Ground-state conditions that use the Hamiltonian: 8 electrons in 6 orbitals of the cation [CH+]1NO1 with its C–O bond stretched to 1.70 Å

The cation CH₂NO⁺ (SMILES [CH+]1NO1), with its C–O bond stretched from 1.26 to 1.70 Å. Bond lengths in Å: C–N 1.23. We keep 8 electrons in 6 localized RHF/cc-pVDZ orbitals, and freeze the other 14. Filled in the mean field: 1 = s(O), 2 = p(C) − p(O), 3 = π(C–N), 4 = p(O). Empty: 5 = π*(C–N), 6 = σ*(C–O).

H = Σ h_pq E_pq + ½ Σ (pq|rs)(E_pq E_rs − δ_qr E_ps), where E_pq = a_p†a_q + b_p†b_q, and a and b annihilate up and down electrons. Our bounds are for this finite model, defined by these rounded integrals, with h_pq = h_qp, (pq|rs) = (qp|rs) = (rs|pq) and all others zero. Repulsion integrals under 2 were replaced by their mean field. All energies are in millihartree.
h11 = −5294, h22 = −4463, h33 = −3418, h44 = −4823, h55 = −2935, h66 = −3550, h12 = 81, h16 = 33, h26 = −683, h34 = −155, h35 = 189, h45 = −159
(11|11) = 849, (11|22) = 622, (11|33) = 304, (11|44) = 762, (11|55) = 290, (11|66) = 467, (22|22) = 599, (22|33) = 363, (22|44) = 605, (22|55) = 364, (22|66) = 508, (33|33) = 563, (33|44) = 334, (33|55) = 514, (33|66) = 415, (44|44) = 801, (44|55) = 314, (44|66) = 466, (55|55) = 538, (55|66) = 457, (66|66) = 565
(12|12) = 95, (14|14) = 142, (15|15) = 2, (16|16) = 51, (23|23) = 4, (24|24) = 29, (25|25) = 7, (26|26) = 145, (34|34) = 4, (35|35) = 151, (36|36) = 10, (45|45) = 8, (46|46) = 15, (56|56) = 20
(11|12) = −4, (11|16) = 22, (11|26) = 201, (11|34) = 2, (11|35) = −26, (11|45) = 49, (22|12) = −22, (22|16) = −17, (22|26) = 106, (22|34) = 6, (22|45) = 25, (33|16) = −15, (33|26) = −48, (33|34) = 5, (33|35) = −72, (33|45) = −15, (44|12) = −6, (44|26) = 173, (44|34) = 8, (44|35) = −31, (44|45) = 48, (55|12) = −5, (55|16) = −23, (55|26) = −79, (55|34) = −3, (55|35) = 12, (55|45) = −22, (66|12) = −17, (66|16) = −30, (66|26) = −22, (66|34) = −3, (66|35) = 60
(12|16) = 63, (12|35) = −9, (12|45) = −4, (13|14) = −5, (13|56) = −2, (14|15) = 16, (14|24) = −3, (14|25) = −7, (14|46) = −8, (14|56) = 3, (16|26) = 15, (16|35) = −15, (23|24) = 2, (23|25) = 4, (23|36) = −6, (23|56) = −6, (24|25) = 4, (24|36) = −2, (24|46) = 17, (25|36) = −6, (25|46) = 3, (25|56) = −11, (26|34) = 4, (26|35) = −47, (26|45) = 26, (34|35) = −13, (35|45) = −8, (36|56) = 12

We want to raise a lower bound on the energy E of the lowest singlet by using that it is an eigenstate, and not just any state. The variational 2-RDM (two-electron reduced density matrix) lower bound, or bootstrap, is a semidefinite program. Its unknowns are the one- and two-body moments (expectation values), and it minimizes ⟨H⟩ under conditions that the true state meets. The moments that it finds, the minimizer, need not be those of any state. They can be taken real, and averaged over spin rotations and the changes of orbitals' signs that leave H unchanged. They obey the sum rules ⟨N⟩ = 8, ⟨E_pq N⟩ = 8⟨E_pq⟩ and ⟨S²⟩ = 0, with ⟨b_p†a_q S₊⟩ = 0 since S₊ = Σ a_p†b_p annihilates a singlet. The usual conditions are ⟨O†O⟩ ≥ 0 for every O that removes two electrons (the P condition), adds two (Q) or moves one (G), and each splits into a singlet and a triplet block by the spin of O. We first tried the removal, attachment and spin-flip conditions below on top of P, Q and G, with thresholds just under the exact ones, but together they closed under 1% of the gap. So, to give them more to do, we start with Q alone. At each step we try further conditions, going on to larger ones, up to a limit, if none gains much. We shortlist them by their results, and from that list keep the cheapest that gains at least half as much as the best.

For orbital 1, say, α1 = a1†a1, β1 = b1†b1, α1′ = 1 − α1, n1 = E11, m1 = 2 − n1, S1 is its spin, and z1, s1 and d1 project on zero, single and double occupation. A configuration lists the number of electrons in each orbital. The upper bound comes from a trial state, here the lowest singlet eigenvector, at −21835.246. Its main configurations, with their weights rounded down, are 222200 92.4%, 220220 3.4%, 202202 2.1%, 211211 0.45%, 212111 0.36%, 221120 0.33%. Numbers are computed in floating point unless they are called proved. Proved bounds are rounded outwards. Unproved energies and gains can be off by 1 in their last digit, as we round them so that they add up. Working uses the printed numbers, an expectation value given without working uses the unrounded moments, and a 0 may be a small number rounded.

If O takes the state into sectors whose energies are all at least E + Δ, then ⟨O†[H, O]⟩ ≥ Δ⟨O†O⟩. With O a combination of single annihilators (removal) or creators (attachment), this is a matrix condition on the two-body moments, as in the extended Koopmans theorem. For spin flips, O is a combination of the a_p†b_q, and we add the same inequality for O†, which cancels the three-body terms.

We need proved thresholds Δ. The trial state proves E ≤ −21835.245, and P, Q and G prove these bounds on the neighbouring sectors, all rounded outwards.
Removing an electron gives a doublet, at least −21158.583. So removal energies are at least −21158.583 − (−21835.245) ≥ 676.
Adding an electron gives a doublet, at least −21945.698. So attachment energies are at least −21945.698 − (−21835.245) ≥ −111.
Flipping a spin gives a triplet, at least −21701.967. So spin-flip energies are at least −21701.967 − (−21835.245) ≥ 133.

Step 1. Q alone gives −22041.072, which leaves a gap of 205.826. We show a few of the moments, rounded, in units of 10⁻³. We mostly pick ones that differ a lot from the trial state's, or that a test below depends on.
moment | meaning | trial state | minimizer
d5 | π*(C–N) doubly occupied | 39 | −863
d6 | σ*(C–O) doubly occupied | 23 | −818
n6 | electrons in σ*(C–O) | 58 | 182
n5n6 | electrons in π*(C–N) times electrons in σ*(C–O) | 13 | 1993
S5·S6 | spin correlation of π*(C–N) and σ*(C–O) | −2 | −1339
E62 | an electron from orbital 2 to σ*(C–O) | −41 | −316
E62E53 | electrons from orbital 2 to σ*(C–O) and from π(C–N) to π*(C–N) | 122 | 1144
Against the trial state, the minimizer changes the terms of H that move no electrons by −74.43. Among the others, it saves most on moving two electrons from orbital 2 and π(C–N) to π*(C–N) and σ*(C–O) (−96.24), then an electron from orbital 2 to σ*(C–O) (−65.25), then an electron from π(C–N) to π*(C–N) (−40.78).
With K = n5 + n6 electrons excited, ⟨K(K − 1)⟩/⟨K⟩ would be 1 for double excitations alone. It is 1.02 in the trial state and 1.96 in the minimizer, whose excitations come in larger bunches.

The largest Δ at which each condition holds in the trial state is 727 for removal, −105 for attachment and 147 for spin flips, and in the minimizer 765, −65 and −22. That leaves out the eigenvectors of the right-hand side's matrix with eigenvalues under 0.0001.

At each step we search separately for broken removal, attachment and spin-flip inequalities, and reserve up to two numbered tests for them in this step, and up to one in each later step, even if other kinds of test promise more. To find the other numbered tests, we scan thousands of simple inequalities at the minimizer, and pick a few that it breaks, favouring short ones with a large estimated gain.

(1) This tests the energy of flipping a spin in π*(C–N), with O = a5†b5. We write out the commutator's largest terms, with the moments as plain numbers, and add the others last.
⟨[O†, [H, O]]⟩ = ⟨(160/3) S5·S6 + 47 E62E53 − 60 E53n6 − 26 E62E54 + (88/3) E52E65 + (44/3) E62n5 + 47 E62E35 + …⟩ = (160/3)(−1.3387) + 47(1.1436) − 60(−0.3651) − 26(−0.5655) + (88/3)(0.316) + (44/3)(0.4881) + 47(−0.129) + 1.57 ≈ 30.9
⟨O†O + OO†⟩ = ⟨n5 − 2 d5⟩ = 1.863
With Δ = 133, ⟨[O†, [H, O]]⟩ − Δ⟨O†O + OO†⟩ = 30.9 − 133(1.863) ≈ −216.88, which is impossible. The trial state gives 4.05.

(2) An orbital that is empty or doubly occupied acts as a spin ½ (Anderson's pseudospin), which adding a pair flips. W = ¼[(n5 − 1)(n6 − 1) − (E56² + E65²)] is a product of the pseudospins of π*(C–N) and σ*(C–O). It is ¼ or −¾ if neither is singly occupied, and otherwise 0. So W ≤ ¼(1 − s5).
⟨¼(1 − s5) − W⟩ = ⟨¼ n6 + ½ d5 − ¼ n5n6 + ½ E65²⟩ = ¼(182) + ½(−863) − ¼(1993) + ½(0) ≈ −884, which is impossible. The trial state gives 33.

Erdahl's T1 condition is ⟨O†O + OO†⟩ ≥ 0 for any sum O of products of three annihilators. The three-body terms cancel. T2 is like T1, but for products of a creator followed by two annihilators. Three sets in braces give the orbitals for each of O's three factors. Doublet or quartet limits O to that spin.
A condition's cost is its number of Lagrange multipliers: one for an equation or inequality, and r(r + 1)/2 for each spin block with r rows, which makes 2034 for P, Q and G. Its least eigenvalue is that of its matrix at the current minimizer, in the moments' units, with a row for each distinct product of operators. Its gain is the rise in the bound when we add it and solve again.
To search for good orbitals for a type of condition, we estimate the gains of many choices, solve with up to three of the most promising, and list the best. Other candidates may just take the orbitals of a numbered test. In all we solve with 16 conditions, and list 12.
condition | cost | least eigenvalue | gain
(1) alone | 1 | – | 54.551
(2) alone | 1 | – | 57.697
removal energies ≥ 676 | 21 | – | 0.000
attachment energies ≥ −111 | 21 | – | 0.000
(2) for every choice of orbitals | 30 | – | 57.697
doublet T1 on {5,6}{5,6}{3,4,6} | 55 | −931 | 103.676
triplet P | 120 | 0.05 | 0.000
quartet T2 on {5,6}†{2,4,5,6}{3,4,5,6} | 210 | −932 | 146.048
singlet P | 231 | −877 | 109.742
spin-flip energies ≥ 133 | 666 | – | 104.411
triplet G | 666 | −938 | 112.533
singlet G | 666 | −1877 | 200.643
We keep doublet T1 on {5,6}{5,6}{3,4,6}, and the gap falls to 102.150.

Step 2.
moment | meaning | trial state | minimizer
z3 | π(C–N) empty | 35 | 64
m2n5 | holes in orbital 2 times electrons in π*(C–N) | 13 | 318
n5n6 | electrons in π*(C–N) times electrons in σ*(C–O) | 13 | 299
E62 | an electron from orbital 2 to σ*(C–O) | −41 | −126
E62E53 | electrons from orbital 2 to σ*(C–O) and from π(C–N) to π*(C–N) | 122 | 854
⟨K(K − 1)⟩/⟨K⟩ is 2.30, against 1.02 in the trial state.

(3) This tests the amplitude for moving two electrons from orbital 2 and π(C–N) to π*(C–N) and σ*(C–O) with the T1 operators u = a2a5b6, v = b2a5a6 and w = a2b2a3, writing (u,v) for ⟨u†v + vu†⟩.
(u,u) = ⟨α2α5β6 + α2′α5′β6′⟩ = ⟨½ m2 − ¼ m2n5 − ¼ m2n6 + ¼ n5n6 + ⅓ S2·S5 − ⅓ S2·S6 − ⅓ S5·S6⟩ = ½(191) − ¼(318) − ¼(339) + ¼(299) + ⅓(−12) − ⅓(−1) − ⅓(2) ≈ 1.7
(v,v) = ⟨β2α5α6 + β2′α5′α6′⟩ = ⟨½ m2 − ¼ m2n5 − ¼ m2n6 + ¼ n5n6 − ⅓ S2·S5 − ⅓ S2·S6 + ⅓ S5·S6⟩ = ½(191) − ¼(318) − ¼(339) + ¼(299) − ⅓(−12) − ⅓(−1) + ⅓(2) = 11
(w,w) = ⟨α2β2α3 + α2′β2′α3′⟩ = ⟨1 − m2 − ½ m3 + z2 + ½ m2m3⟩ = 1000 − 191 − ½(143) + 96 + ½(212) = 939.5
(u,v) = ⟨−a2†b6†b2a6⟩ = ⟨⅔ S2·S6⟩ = ⅔(−1) ≈ −0.7
(u,w) = ⟨−a5†b6†b2a3⟩ = ⟨−⅙ E52E63 − ⅓ E62E53⟩ = −⅙(−522) − ⅓(854) ≈ −198
(v,w) = ⟨−a5†a6†a3a2⟩ = ⟨−⅙ E52E63 + ⅙ E62E53⟩ = −⅙(−522) + ⅙(854) ≈ 229
For O = 3u − 3v + w, (O,O) = 9(1.7) + 9(11) + 939.5 − 18(−0.7) + 6(−198) − 6(229) ≈ −1496, which is impossible. The trial state gives 746.

T2′ extends T2 by letting each of its two squares add its own single annihilators, on any of the same orbitals, to O.
(4) This tests the amplitude for moving two electrons from orbital 2 and π(C–N) to π*(C–N) and σ*(C–O) with the T2′ operators u = a3E35, v = E62a3 and w = m3a5.
(u,u) = ⟨m3 − z3 − 2 S3·S5⟩ = 143 − 64 − 2(−4) = 87
(v,v) = ⟨2 − m2 − m3 − n6 + ½ m2m3 + ½ m2n6 + ½ m3n6 − 2 S2·S6⟩ = 2000 − 191 − 143 − 181 + ½(212) + ½(339) + ½(236) − 2(−1) = 1880.5
(w,w) = ⟨m3 + 2 z3⟩ = 143 + 2(64) = 271
(u,v) = ⟨E62E53⟩ = 854
(u,w) = ⟨½ m3 + z3⟩ = ½(143) + 64 = 135.5
(v,w) = ⟨½ E62E53⟩ = ½(854) = 427
For O = 4u − v − w, (O,O) = 16(87) + 1880.5 + 271 − 8(854) − 8(135.5) + 2(427) = −3518.5, which is impossible. The trial state gives 1439.

Braces limit O to some orbitals. The stability condition is ⟨[O†, [H, O]]⟩ ≥ 0 for every combination O of the E_pq, which keeps N and S and so can't lower the energy.
We solve with 16 conditions, and list 13.
condition | cost | least eigenvalue | gain
(3) with any coefficients | 6 | −82 | 12.947
(4) with any coefficients | 6 | −257 | 15.456
attachment energies ≥ −111 | 21 | – | 0.000
removal energies ≥ 676 | 21 | – | 0.000
triplet P | 120 | 0.47 | 0.000
doublet T1 on {2,3,5,6} | 210 | −202 | 74.059
quartet T2 on {2,3,5,6}†{3,5}{2,5,6} | 210 | −186 | 65.329
T1 on {2,3,5,6} | 220 | −202 | 74.059
singlet P | 231 | −103 | 8.870
spin-flip energies ≥ 133 | 666 | – | 5.648
stability condition | 666 | – | 0.000
triplet G | 666 | −81 | 11.709
singlet G | 666 | −409 | 97.984
The last addition has cut the gain of singlet P from 109.742 to 8.870. We keep doublet T1 on {2,3,5,6}, and the gap falls to 28.091.

Step 3.
moment | meaning | trial state | minimizer
m1 | holes in s(O) | 1 | 8
m4 | holes in p(O) | 10 | 47
z2 | orbital 2 empty | 23 | 34
S4·S5 | spin correlation of p(O) and π*(C–N) | −4 | −27
E62 | an electron from orbital 2 to σ*(C–O) | −41 | −69
⟨K(K − 1)⟩/⟨K⟩ is 1.48, against 1.02 in the trial state.

(5) This tests the energy of adding an electron to s(O) and orbital 2, with O = 5 a1† − a2†.
⟨O†[H, O]⟩ = ⟨−16440 m1 + 5580 m1n6 − 5893 E21 − 600 E61² + 2658.5 E21n6 − 3800 m1m3 + 3625 m1n5 + …⟩ = −16440(0.0077) + 5580(0.0134) − 5893(−0.0109) − 600(−0.0865) + 2658.5(−0.0186) − 3800(0.0126) + 3625(0.0132) + (−28.55) ≈ −13.71
⟨O†O⟩ = ⟨(25/2) m1 + ½ m2 + 5 E21⟩ = 0.079
With Δ = −111, ⟨O†[H, O]⟩ − Δ⟨O†O⟩ = −13.71 + 111(0.079) ≈ −4.94, which is impossible. The trial state gives 11.54. Mixing in 4.94/16.48 ≈ 30% of the trial state would repair it, so alone it can close at most that much of the gap.

(6) The spin of σ*(C–O) can couple to orbital 2 only while that holds one electron, and S2·S6 is −¾ in a singlet and ¼ in a triplet. So S2·S6 ≥ −¾ s2.
⟨¾ s2 + S2·S6⟩ = ¾(6) + (−11) = −6.5, which is impossible. The trial state gives 1.

We solve with 14 conditions, and list 11.
condition | cost | least eigenvalue | gain
(5) alone | 1 | – | 0.024
(6) alone | 1 | – | 0.828
removal energies ≥ 676 | 21 | – | 0.000
attachment energies ≥ −111 | 21 | – | 0.041
quartet T2 on {2,6}†{6}{1,2,3,4,5} | 55 | −53 | 2.590
doublet T1 on {2,6}{2,6}{3,4,5} | 78 | −99 | 8.227
triplet P | 120 | 2.0 | 0.000
singlet P | 231 | −81 | 3.291
spin-flip energies ≥ 133 | 666 | – | 4.460
triplet G | 666 | −80 | 4.041
singlet G | 666 | −103 | 26.317
We keep singlet G, and the gap falls to 1.774.

Step 4. The unit is now 10⁻⁴.
moment | meaning | trial state | minimizer
m4 | holes in p(O) | 103 | 135
z1 | s(O) empty | 3 | 5
m2n6 | holes in orbital 2 times electrons in σ*(C–O) | 1017 | 1069
n5n6 | electrons in π*(C–N) times electrons in σ*(C–O) | 130 | 197
E62² | a pair from orbital 2 to σ*(C–O) | −2891 | −2974
Against the trial state, the minimizer changes the terms of H that move no electrons by +4.65. Among the others, it saves most on moving a pair from orbital 2 to σ*(C–O) (−1.20), then an electron from orbital 2 to σ*(C–O) (−1.01), then a pair from π(C–N) to π*(C–N) (−0.81).

(7) An odd number of electrons in orbital 2 and σ*(C–O) leaves a net spin. With Y = m2 − n6 + 1 and T = 2 S1 + S2 + S6, Y + 2Tz is odd, so its square is at least 1, and averaging over rotations gives 3Y² + 4T² ≥ 3.
⟨Y²⟩ = ⟨1 + 3 m2 − n6 + 2 z2 + 2 d6 − 2 m2n6⟩ = 10000 + 3(586) − 626 + 2(239) + 2(250) − 2(1069) = 9972
⟨T²⟩ = ⟨3 s1 + ¾ s2 + ¾ s6 + 4 S1·S2 + 4 S1·S6 + 2 S2·S6⟩ = 3(7) + ¾(108) + ¾(126) + 4(−3) + 4(−6) + 2(−77) = 6.5
⟨3Y² + 4T² − 3⟩ = 3(9972) + 4(6.5) − 30000 = −58, which is impossible. The trial state gives 64.

We can ask that a few orbitals have a positive reduced density matrix, with only the electron numbers and spins that the other orbitals can complete. Its higher moments are new unknowns, shared with any other condition on those orbitals. A density matrix has a row for each allowed state. Higher moments are chosen to make the least eigenvalue as large as possible, even where kept conditions share them.
We solve with 21 conditions, and list 12. From a long list like this one we also drop some at random, but never the best of all.
condition | cost | least eigenvalue | gain
attachment energies ≥ −111 | 21 | – | 0.000
removal energies ≥ 676 | 21 | – | 0.000
(7) for every choice of orbitals | 60 | – | 0.049
doublet T1 on {2,6}{2,6}{3,4,5} | 78 | −8.7 | 0.044
triplet P | 120 | 14 | 0.000
singlet P | 231 | −65 | 0.292
doublet T1 on {2,5}{3,5}{2,3,4,6} | 253 | −16 | 0.204
density matrix of {2,3,5,6} | 507 | −1.9 | 0.911
T2 on {2,3,4,5}†{2,3}{5,6} | 664 | −15 | 0.249
doublet T1 on {2,3,5,6}{2,3,5,6}{3,4,5,6} | 666 | −47 | 0.523
triplet G | 666 | −16 | 0.337
spin-flip energies ≥ 133 | 666 | – | 0.000
We keep the density matrix of {2,3,5,6}, and the gap falls to 0.863.

Step 5. The unit is now 10⁻⁵.
moment | meaning | trial state | minimizer
n5 | electrons in π*(C–N) | 9030 | 9340
z1 | s(O) empty | 33 | 42
S1·S6 | spin correlation of s(O) and σ*(C–O) | −27 | −46
S4·S6 | spin correlation of p(O) and σ*(C–O) | 44 | 5
E62 | an electron from orbital 2 to σ*(C–O) | −4149 | −4179

(8) W = 3 S1·S6 + 2 S1·S2 vanishes unless s(O) has an unpaired electron. If only orbital 6 has one too, W ≥ −9/4, and if only 2 has, W ≥ −3/2. If both have, W is 5/4 in the quartet and −5/4 ± ½√7 in the doublets. So, rounding down, W ≥ −(21/8) s1.
⟨(21/8) s1 + 3 S1·S6 + 2 S1·S2⟩ = (21/8)(59) + 3(−46) + 2(−27) ≈ −37, which is impossible. The trial state gives 47.

We solve with 29 conditions, and list 12.
condition | cost | least eigenvalue | gain
removal energies ≥ 676 | 21 | – | 0.000
attachment energies ≥ −111 | 21 | – | 0.000
density matrix of {1,2,6} | 91 | −3.4 | 0.048
triplet P | 120 | 92 | 0.000
(8) for every choice of orbitals | 120 | – | 0.005
singlet P | 231 | −138 | 0.069
doublet T1 on {2,3,5,6}{2,3,5,6}{3,4,5,6} | 666 | −43 | 0.018
triplet G | 666 | −114 | 0.110
spin-flip energies ≥ 133 | 666 | – | 0.000
quartet T2 on {3,4,5}†{1,3,4,5,6}{2,3,4,5,6} | 1035 | −76 | 0.165
all of T1 | 2695 | −180 | 0.194
quartet T2 | 4095 | −146 | 0.356
We keep all of T1, and the gap falls to 0.669.

How much does the threshold matter? The least spin-flip energy, from the sectors' lowest eigenvalues, is 143.7. We impose the spin-flip condition with several thresholds, valid or not.
Δ | bound at the start | with our other additions
83 | −21948.253 | −21835.915
133 | −21936.661 | −21835.915
152 | −21926.992 | −21835.902
167 | −21917.559 | −21835.638
247 | over 100 above the trial state | over 100 above the trial state
From Δ = 247 on, a result lies above the trial state's −21835.246. So a threshold that is only guessed can give a false bound.

Our five additions cost 4133. Leaving out each addition in turn would lose 0.000, 0.000, 2.034, 0.185 and 0.194. So doublet T1 on {2,3,5,6}, for one, could now be dropped. For comparison, P, Q and G leave 1.675 alone, or 0.041 with all of T2′.

For the conditions that we kept, the Lagrange multipliers write H as a constant plus terms with nonnegative expectation values (a sum-of-squares certificate, too long to print). Rounding them and the trial state, checking in exact arithmetic and rounding the result outwards proves −21835.915 ≤ E ≤ −21835.245.
Evaluating the certificate in the trial state shows where the remaining gap is, rounded so as to add up: 0.131 in Q, 0.377 in singlet G, 0.092 in the density matrix of {2,3,5,6} and 0.069 in all of T1. The other conditions have under 0.001 each.